A donor in a square quantum well in a strong magnetic field

A unit charge sits at the origin, and the electron is kept to −0.25 < z < 0.25 by hard walls, with no image forces. In effective atomic units the nonrelativistic electron has H = ½(p + A)² − 500 − 1/r, with A = 500(−y, x, 0), so B = 1000, and the lowest Landau level is at 0. In the 3D continuum, enclose E, the lowest level with L_z = −1.

Bounds, including those on constants and percentages, are rounded outwards (lower ones down, upper ones up), as are the least and greatest depths. Gaps and percentages come from the printed numbers.

Binding is measured from the empty well's lowest level, 2π² ≈ 19.73921.

The Landau level n costs 1000n. Let Vₙ(z) be the attraction's element between levels 0 and n. A unit charge at the origin has V₀ = √500·[(1 − 2ζ²)g + 2ζ]/2, with ζ = √500·|z| and g = √π exp(ζ²) erfc ζ. That peaks at ½√(500π) ≤ 19.9, where (Vₙ/V₀)² = 1/8, 3/64 and 25/1024 for n = 1, 2, 3, and falls as 1/|z| − 0.002/|z|³. On n ≥ 1, a computed matrix norm gives 1/r ≤ 0.73n√B, so the attraction and E use at most 0.73/√1000 + 19.740/1000 ≤ 0.043 of those levels' cost. Completing the square on them puts E between the lowest levels of the 1D wells V₀ and
  W = V₀ + Y/0.957,  Y = Σ Vₙχₙ over all n ≥ 1.
Freezing z gives χₙ = Vₙ/(1000n), and Schur's test allows the smoothed χₙ = (1000n + ½p_z²)⁻¹Vₙ, taken on the whole line. The table's Y is summed from unrounded Vₙ.
z | axial attraction | V₀ | V₁ | V₂ | frozen Y | smoothed Y
0 | ∞ | 19.8 | 7.01 | 4.3 | 0.066 | 0.048
0.015 | 66.7 | 18.4 | 5.74 | 3.1 | 0.040 | 0.034
0.03 | 33.3 | 16.1 | 4.01 | 1.8 | 0.018 | 0.018
0.06 | 16.7 | 12.0 | 1.87 | 0.58 | 0.0037 | 0.0045
0.12 | 8.33 | 7.43 | 0.509 | 0.078 | 2.6e-4 | 3.4e-4

The nodes of u″ = −q²u, q² = 2(depth + ε), count the levels below ε. Take ε = 6.9 with the frozen W's greatest depth in each step, and ε = 8.6 with V₀'s least. Start from u′(0) = 0, by symmetry, and carry q and u′/u unrounded.
z | greatest | q | final u′/u | least | q | final u′/u
0 to 0.014 | 19.9 | 7.32 | −0.753 | 18.5 | 7.36 | −0.761
0.014 to 0.024 | 18.7 | 7.16 | −1.28 | 17 | 7.16 | −1.28
0.024 to 0.034 | 17.1 | 6.93 | −1.78 | 15.4 | 6.93 | −1.79
0.034 to 0.044 | 15.5 | 6.69 | −2.27 | 13.9 | 6.71 | −2.28
0.044 to 0.055 | 14.1 | 6.48 | −2.80 | 12.5 | 6.50 | −2.82
0.055 to 0.069 | 12.6 | 6.24 | −3.49 | 11 | 6.26 | −3.50
0.069 to 0.08 | 11.1 | 6.00 | −4.04 | 10 | 6.10 | −4.07
0.08 to 0.1 | 10.1 | 5.83 | −5.14 | 8.54 | 5.85 | −5.18
0.1 to 0.12 | 8.57 | 5.56 | −6.42 | 7.41 | 5.66 | −6.50
0.12 to 0.16 | 7.44 | 5.36 | −10.3 | 5.82 | 5.37 | −10.4
0.16 to 0.25 | 5.85 | 5.05 | −1790 | 3.88 | 5.00 | 1670 (after a node)
With 0 and 1 nodes in z > 0, 6.9 ≤ E ≤ 8.6.

With fine steps, and χ₁ to χ_N smoothed and used in the trial f(z)(|0⟩ + Σχₙ|n⟩):
N | lower | upper | gap/binding | seconds
0 | 7.700 | 7.716 | 0.13% | 0.1
1 | 7.7023 | 7.7058 | 0.029% | 0.2
3 | 7.7026 | 7.7042 | 0.013% | 0.1
10 | 7.7026 | 7.7039 | 0.011% | 0.2
40 | 7.7026 | 7.7038 | 0.010% | 0.1
Relative gaps use the electron's binding energy at the best upper bound, 12.03541. The adiabatic approximation, which keeps V₀ alone, has its level between 7.7146 and 7.7151. So the fine steps account for a gap of at most 0.0042%, and that approximation misses between 0.089% and 0.11% of the binding.

The adiabatic state has ⟨V₀⟩ ≈ 12.1 and √⟨z²⟩ ≈ 0.0877 (uncertified), and rms distance from the axis √(4/1000) ≈ 0.0632.

Varying the lower wall's z at fixed width:
lower wall's z | lower | upper
0 | 15.21620 | 15.21666
−0.0625 | 13.26014 | 13.26085
−0.125 | 10.61539 | 10.61631
−0.1875 | 8.4822 | 8.4833
−0.25 | 7.7026 | 7.7038